The transverse-field Ising model on a 15-site fragment of the face-centred cubic lattice, at Γ = 0.5

With Pauli matrices on 15 sites, H = C − Γ Σ Xᵢ and C = Σ J ZᵢZⱼ over 26 bonds:
J = 1 on 1–3, 1–8, 2–3, 2–9, 3–8, 3–9, 3–10, 4–10, 4–11, 4–12, 4–13, 5–6, 5–7, 5–13, 5–14, 5–15, 6–14, 7–15, 8–10, 9–10, 10–11, 10–12, 11–13, 12–13, 13–14, 13–15
Bound the lowest energy E₀.

Bounds are rounded outwards (lower ones down, upper ones up), and the values g(b) are rounded down before they are summed. Errors come from the printed bounds.

C is least, −14, in 4 configurations, such as {1,2,6,7,10,13} down, which frustrates 3–8, 3–9, 4–11, 4–12, 5–14, 5–15. So −14 − 15×0.5 = −21.5 ≤ E₀ ≤ −14. Give each site half of its bonds' energy, of size at most ½Σ|J|. Xᵢ anticommutes with that, so E₀ ≥ −4×√(0.5² + 1²) − 6×√(0.5² + 1.5²) − √(0.5² + 2²) − 2×√(0.5² + 2.5²) − 2×√(0.5² + 3²) ≥ −27.203. That ignores frustration. Sharing out only 0.15C, and bounding the rest by C's minimum, E₀ ≥ −0.85×14 − 4×√(0.5² + 0.15²) − 6×√(0.5² + 0.225²) − √(0.5² + 0.3²) − 2×√(0.5² + 0.375²) − 2×√(0.5² + 0.45²) ≥ −20.457.

No off-diagonal element is positive, so E₀ ≥ min Hψ/ψ over configurations, for any ψ > 0 (Barta). Take ψ = r^(C/2) with r = 0.64. If flipping site i raises C by 2bᵢ, then Hψ/ψ = Σ g(bᵢ) with g(b) = −b/2 − 0.5×0.64ᵇ, which is at least −3.035 at b = 6, −2.554 at 5, −2.084 at 4, −1.632 at 3, −1.205 at 2, −0.82 at 1, −0.5 at 0, −0.282 at −1, −0.221 at −2, −0.408 at −3, −0.981 at −4, −2.157 at −5, −4.276 at −6. The worst configuration at 8 of the 20 values of C:
C | configurations | down spins of the worst | Hψ/ψ
−14 | 4 | {1,2,6,7,10,13} | 2g(6) + 4g(2) + 8g(1) + g(0) ≥ −17.95
−12 | 72 | {1,2,3,6,7,10,13} | g(6) + g(4) + 2g(3) + 2g(2) + 5g(1) + 3g(0) + g(−1) ≥ −16.675
−10 | 474 | {1,2,6,10,13} | 2g(6) + 3g(2) + 6g(1) + g(0) + 2g(−1) + g(−2) ≥ −15.89
−2 | 5362 | {1,2,6,7,10} | g(6) + 4g(2) + 3g(1) + 5g(−1) + g(−2) + g(−6) ≥ −16.222
6 | 2102 | {1,2,10} | g(6) + 2g(2) + 3g(1) + 2g(−1) + 3g(−2) + 2g(−3) + g(−5) + g(−6) ≥ −16.381
12 | 428 | {3,8,9} | 2g(2) + 3g(1) + g(0) + 2g(−2) + 4g(−3) + g(−4) + g(−5) + g(−6) ≥ −14.858
18 | 38 | {1,2} | 2g(2) + 3g(−1) + 2g(−2) + 4g(−3) + g(−4) + g(−5) + 2g(−6) ≥ −17.02
26 | 2 | {} | 4g(−2) + 6g(−3) + g(−4) + 2g(−5) + 2g(−6) ≥ −17.179
The other 12 values of C give at least −16.861, so Barta's bound is E₀ ≥ −17.95.

The eigenvector certifies −15.72198 ≤ E₀ ≤ −15.72197. It has mean X ≈ 0.39, and weight ≈ 0.58 on the 4 minima of C. Optimized Barta and Rayleigh bounds, with sizes counted after symmetry, and errors from that upper end relative to the 1.72197 that it gains below −14:
  log ψ ∝ C (1 parameter): −17.930 (128%) and −15.072 (38%)
  a weight per bond (8 parameters, 0.2 s): −16.413 (40%) and −15.372 (20%)
  + ZᵢZⱼ at distance 2 (18 parameters, 0.6 s): −15.882 (9.3%) and −15.662 (3.5%)
  + all ZᵢZⱼ (29 parameters, 0.3 s): −15.852 (7.6%) and −15.686 (2.1%)
  + any function of each bᵢ (40 parameters, 2 s): −15.766 (2.6%) and −15.707 (0.87%)
Minimizing ⟨H⟩ subject only to ⟨O†O⟩ ≥ 0 needs no enumeration. It gives −16.402 (39%; 93 moments) with O spanned by 1 and single Paulis, −16.157 (25%; 209 moments) with bond ZZ too and −15.7305 (0.50%; 1381 moments, 2 s) with all bond strings.

The two simple lower bounds at other fields, each retuned, with wC shared out among the sites and the rest bounded by C's minimum:
Γ | w | anticommutation ≥ | r | Barta ≥ | E₀ ≤
0.25 | 0.1 | −17.24 | 0.555 | −15.69 | −14.55
1 | 0.35 | −26.90 | 0.7302 | −23.28 | −19.84
3 | 1 | −52.68 | 0.8668 | −49.37 | −46.81
10 | 1 | −152.57 | 0.9531 | −151.58 | −150.60